Two proposed lower bounds for three attracting masses, 3, 3 and 7

In the 3D continuum (ħ = 1), three particles with masses 3, 3 and 7 have
H = p₁²/6 + p₂²/6 + p₃²/14 − 5/r₁₂ − 2/r₁₃ − 3/r₂₃.
E is the bottom of the spectrum at zero total momentum, with no exchange symmetry imposed.
Test these claims.
(a) The local energy of exp(−15r₁₂/2 − 4.2r₁₃ − 6.3r₂₃) is −32.4 − (21/2)·cos θ₁ − (63/4)·cos θ₂ − 3.78·cos θ₃, with θᵢ the angle at i. A triangle's cosines sum to at most 3/2, at 60°, so E ≥ −32.4 − (21/2 + 63/4 + 3.78)/2.
(b) With reduced masses 3/2, 2.1 and 2.1, no pair can lie below its own ground state, so E ≥ −75/4 − 4.2 − 9.45.

Final and intermediate bounds are rounded outwards (lower ones down, upper ones up) unless marked otherwise, with their coefficients rounded in the safe direction. The gap comes from the printed bounds.

1. A trial state. Any state's mean energy bounds E from above. Put r₁₂ = x + y, r₁₃ = x + z, r₂₃ = y + z, with volume r₁₂r₁₃r₂₃ dx dy dz. For the weight exp(−αx − βy − γz), let Π = αβγ. In units of 1/Π³, the overlap (the integral of 1) is 2(α + β + γ)(αβ + αγ + βγ) − 4Π, and the integral of 1/r₁₂ is 2α²β² + (α + β + γ)Π. By parts, ψ = e^(−F) has ⟨p²⟩ = ⟨∇²F⟩/2. Take ψ = exp(−2r₁₂ − 3r₁₃/2 − 2r₂₃).
ψ² has (α, β, γ) = (7, 8, 7), Π = 392 and overlap 2·22·161 − 4·392 = 5516. 1/r₁₂ gives 2·56² + 8624 = 14896, 1/r₁₃ gives 2·49² + 8624 = 13426 and 1/r₂₃ gives 2·56² + 8624 = 14896.
Then p₁² gives 2·14896 + (3/2)·13426 = 49931, p₂² gives 2·14896 + 2·14896 = 59584 and p₃² gives (3/2)·13426 + 2·14896 = 49931. The kinetic energy is (1/6)·49931 + (1/6)·59584 + (1/14)·49931 = 21819 and the net attraction is 5·14896 + 2·13426 + 3·14896 = 146020.
Multiplying the exponents by λ gives ⟨H⟩ ≤ 3.9556λ² − 26.472λ. At λ ≈ 3.346, E ≤ −26.472²/(4·3.9556) ≤ −44.28.

2. A bound that holds. Each of these momenta is conjugate to its pair's separation, and is squared using p₁ + p₂ + p₃ = 0:
k₁₂ = 0.55p₁ − 0.45p₂, k₁₂² = 0.55p₁² + 0.45p₂² − 0.2475p₃²
k₁₃ = p₁/2 − p₃/2, k₁₃² = p₁²/2 − p₂²/4 + p₃²/2
k₂₃ = p₂/2 − p₃/2, k₂₃² = −p₁²/4 + p₂²/2 + p₃²/2
The kinetic energy is at least 0.264k₁₂² + 0.119k₁₃² + 0.154k₂₃², term by term:
p₁²: 0.55·0.264 + (1/2)·0.119 − (1/4)·0.154 ≤ 1/6
p₂²: 0.45·0.264 − (1/4)·0.119 + (1/2)·0.154 ≤ 1/6
p₃²: −0.2475·0.264 + (1/2)·0.119 + (1/2)·0.154 ≤ 1/14
As ak² − g/r ≥ −g²/(4a), E ≥ −(25/0.264 + 4/0.119 + 9/0.154)/4 ≥ −46.69.

3. The claims.
(a) comes to −47.41 (rounded up). That's true, as E ≥ −46.69, but the argument fails. With unequal weights the equilateral triangle isn't the worst: the cosine terms reach 63/4 + 21/2 − 3.78 = 22.47, not 15.02.
(b) comes to −32.4, and is false: the trial state lies at least 11.88 below it. At zero total momentum the pairs' kinetic energies add up to the total only with the weights (mᵢ + mⱼ)/13, which are 6/13, 10/13 and 10/13.

Result: −46.69 ≤ E ≤ −44.28. The gap is 5.4% of the trial state's total binding, 44.28.